Ground-state bootstrap of a Fermi–Pasta–Ulam–Tsingou chain with fixed ends

On the whole of ℝ⁴, with ħ = 1, H = ½(p_x² + p_y² + p_z² + p_w²) + V and
  V = [x³ + (y − x)³ + (z − y)³ + (w − z)³ − w³] + [x⁴ + (y − x)⁴ + (z − y)⁴ + (w − z)⁴ + w⁴].
Bound the ground energy E₀ on both sides.

Bounds, including derived ones, are rounded outwards (lower ones down, upper ones up). Widths, growth factors and percentages come from the printed numbers, and keep two significant digits.

Expanded, V = 2x⁴ − 4x³y + 6x²y² − 4xy³ + 2y⁴ − 4y³z + 6y²z² − 4yz³ + 2z⁴ − 4z³w + 6z²w² − 4zw³ + 2w⁴ + 3x²y − 3xy² + 3y²z − 3yz² + 3z²w − 3zw². The ground state is invariant under (x, y, z, w) → (−w, −z, −y, −x). The partial derivatives of V are
  V_x = 8x³ − 12x²y + 12xy² − 4y³ + 6xy − 3y²
  V_y = −4x³ + 12x²y − 12xy² + 8y³ − 12y²z + 12yz² − 4z³ + 3x² − 6xy + 6yz − 3z²
  V_z = −4y³ + 12y²z − 12yz² + 8z³ − 12z²w + 12zw² − 4w³ + 3y² − 6yz + 6zw − 3w²
  V_w = −4z³ + 12z²w − 12zw² + 8w³ + 3z² − 6zw
Stationarity, ⟨[H, O]⟩ = 0, gives
  O = xp_x: ⟨p_x²⟩ = 8⟨x⁴⟩ − 12⟨x³y⟩ + 12⟨x²y²⟩ − 4⟨xy³⟩ + 6⟨x²y⟩ − 3⟨xy²⟩
  O = yp_y: ⟨p_y²⟩ = −4⟨x³y⟩ + 12⟨x²y²⟩ − 12⟨xy³⟩ + 8⟨y⁴⟩ − 12⟨y³z⟩ + 12⟨y²z²⟩ − 4⟨yz³⟩ + 3⟨x²y⟩ − 6⟨xy²⟩ + 6⟨y²z⟩ − 3⟨yz²⟩
  O = p_x: 8⟨x³⟩ − 12⟨x²y⟩ + 12⟨xy²⟩ − 4⟨y³⟩ + 6⟨xy⟩ − 3⟨y²⟩ = 0
  O = p_y: −4⟨x³⟩ + 12⟨x²y⟩ − 12⟨xy²⟩ + 8⟨y³⟩ − 12⟨y²z⟩ + 12⟨yz²⟩ − 4⟨z³⟩ + 3⟨x²⟩ − 6⟨xy⟩ + 6⟨yz⟩ − 3⟨z²⟩ = 0
  O = xp_y − yp_x: −4⟨x⁴⟩ + 4⟨x³y⟩ − 4⟨xy³⟩ − 12⟨xy²z⟩ + 12⟨xyz²⟩ − 4⟨xz³⟩ + 4⟨y⁴⟩ + 3⟨x³⟩ − 6⟨x²y⟩ − 6⟨xy²⟩ + 6⟨xyz⟩ − 3⟨xz²⟩ + 3⟨y³⟩ = 0
  O = xp_z − zp_x: −8⟨x³z⟩ + 12⟨x²yz⟩ − 4⟨xy³⟩ − 12⟨xyz²⟩ + 8⟨xz³⟩ − 12⟨xz²w⟩ + 12⟨xzw²⟩ − 4⟨xw³⟩ + 4⟨y³z⟩ + 3⟨xy²⟩ − 12⟨xyz⟩ + 6⟨xzw⟩ − 3⟨xw²⟩ + 3⟨y²z⟩ = 0
So E₀ = ⟨ε⟩, with ε = 6x⁴ − 12x³y + 18x²y² − 12xy³ + 6y⁴ − 12y³z + 18y²z² − 12yz³ + 6z⁴ − 12z³w + 18z²w² − 12zw³ + 6w⁴ + 7.5x²y − 7.5xy² + 7.5y²z − 7.5yz² + 7.5z²w − 7.5zw².

Every state has ⟨O†O⟩ ≥ 0, and the ground state also has ⟨O†[H, O]⟩ ≥ 0, as O cannot lower its energy. For O = ∂_x + W, with a polynomial W, these are ⟨P⟩ ≥ 0 and ⟨N⟩ ≥ 0, where
  P = xV_x + W² − W_x, N = ½V_xx − 2WV_x + 0.5|∇W|², and likewise in the other variables.

From above:
  O = ∂_x + 4x − 0.1y: N₁ = −64x⁴ + 97.6x³y − 98.4x²y² + 34.4xy³ − 0.8y⁴ − 48x²y + 25.2xy² − 0.6y³ + 12x² − 12xy + 6y² + 3y + 8.005
  O = ∂_y − 0.1x + 4.3y: N₂ = −0.8x⁴ + 36.8x³y − 105.6x²y² + 104.8xy³ − 2.4xy²z + 2.4xyz² − 0.8xz³ − 68.8y⁴ + 103.2y³z − 103.2y²z² + 34.4yz³ + 0.6x³ − 27x²y + 51.6xy² + 1.2xyz − 0.6xz² − 51.6y²z + 25.8yz² + 6x² − 12xy + 12y² − 12yz + 6z² − 3x + 3z + 9.25
  O = ∂_z + 4.3z − 0.1w: N₃ = 34.4y³z − 0.8y³w − 103.2y²z² + 2.4y²zw + 103.2yz³ − 2.4yz²w − 68.8z⁴ + 104.8z³w − 105.6z²w² + 36.8zw³ − 0.8w⁴ − 25.8y²z + 0.6y²w + 51.6yz² − 1.2yzw − 51.6z²w + 27zw² − 0.6w³ + 6y² − 12yz + 12z² − 12zw + 6w² − 3y + 3w + 9.25
  O = ∂_w − 0.1z + 4w: N₄ = −0.8z⁴ + 34.4z³w − 98.4z²w² + 97.6zw³ − 64w⁴ + 0.6z³ − 25.2z²w + 48zw² + 6z² − 12zw + 12w² − 3z + 8.005
  −ε − 0.12N₁ − 0.11N₂ − 0.11N₃ − 0.12N₄ − 0.05V_x − 0.01V_y + 0.01V_z + 0.05V_w = 1.768x⁴ − 3.76x³y + 5.424x²y² − 3.656xy³ + 0.264xy²z − 0.264xyz² + 0.088xz³ + 1.664y⁴ − 3.136y³z + 0.088y³w + 4.704y²z² − 0.264y²zw − 3.136yz³ + 0.264yz²w + 1.664z⁴ − 3.656z³w + 5.424z²w² − 3.76zw³ + 1.768w⁴ − 0.426x³ + 1.71x²y − 1.68xy² − 0.132xyz + 0.066xz² + 0.152y³ + 1.254y²z − 0.066y²w − 1.254yz² + 0.132yzw − 0.152z³ + 1.68z²w − 1.71zw² + 0.426w³ − 2.13x² + 2.52xy − 2.52y² + 2.52yz − 2.52z² + 2.52zw − 2.13w² + 0.33x − 0.03y + 0.03z − 0.33w − 3.9562
This is −6.3 plus a sum of squares, whose exact Gram matrix has size 14.
Hence E₀ ≤ 6.3.

Give weight 1 to x, y, z and w and weight 2 to each momentum. Both conditions, for all O up to a total weight, and stationarity, for products of two such O, form a semidefinite program in the moments. Its least and greatest ⟨H⟩ bound E₀, and its duals are checked exactly. The width between the bounds is relative to the zero-point energy, E₀ − min V ≈ 3.68.

constraints | free moments | lower | upper | width | seconds
⟨V⟩ with position moments only | 37 | −0.0782 | none | — | 0.04
weight 2, without ⟨O†[H, O]⟩ ≥ 0 | 33 | 2.57 | none | — | 0.07
weight 2 (19 operators) | 53 | 2.57 | 5.48 | 0.79 | 0.1
weight 3 (55 operators) | 205 | 3.580 | 3.73 | 0.041 | 6

Trial states give E₀ ≤ 4.05 (Hartree product) and E₀ ≤ 3.601 (15 oscillator states a variable). The bootstrap's upper bound passes the first at weight 3.

With constraints left out at weight 3, each bound's distance from the opposite end of the best interval, [3.580, 3.601], grows by the factor in brackets:

restriction | lower | upper
momenta appear in no product | 3.555 (×2.2) | 5.22 (×11)
no O above weight 2 mixes variables | 3.17 (×21) | 4.50 (×6.1)
⟨O†O⟩ only without momenta | 0.67 (×140) | 5.14 (×10)
⟨O†O⟩ only to weight 2 | 2.57 (×49) | 5.42 (×12)
no O of weight 3 acts on x or w | 2.96 (×31) | 5.02 (×9.6)

The same constraints bound other means. The further columns are uncertified.

mean of | certified at weight 3 | a loose optimum at weight 2, without ⟨O†[H, O]⟩ ≥ 0 | Hartree product state
x | [0.029, 0.061] | 0.059 | 0.10
y | [0.003, 0.026] | 0.019 | 0.029
x² | [0.240, 0.262] | 0.32 | 0.20
y² | [0.269, 0.303] | 0.39 | 0.18
xy | [0.087, 0.109] | 0.12 | 0.0030
yw | [0.041, 0.063] | 0.064 | −0.0030
x⁴ | [0.166, 0.191] | 0.11 | 0.11
p_x² | [1.203, 1.263] | 0.89 | 1.31

The covariance of x and y is in [0.085, 0.109], so they are correlated. O = 0.68x + y + z + 0.68w − 0.11x² − 0.04xy − 0.01xz + 0.01yw + 0.04zw + 0.11w² has zero mean, ⟨O[H, O]⟩ ≤ 1.4654 and ⟨O²⟩ ≥ 1.3648, so E₁ − E₀ ≤ 1.074 (diagonalization gives 1.018). A Gaussian with variances 0.19, 0.18, 0.18 and 0.19, centred at (0.1, 0.03, −0.03, −0.1), gives E₀ ≤ 4.079, above the best upper bound by 13% of the zero-point energy.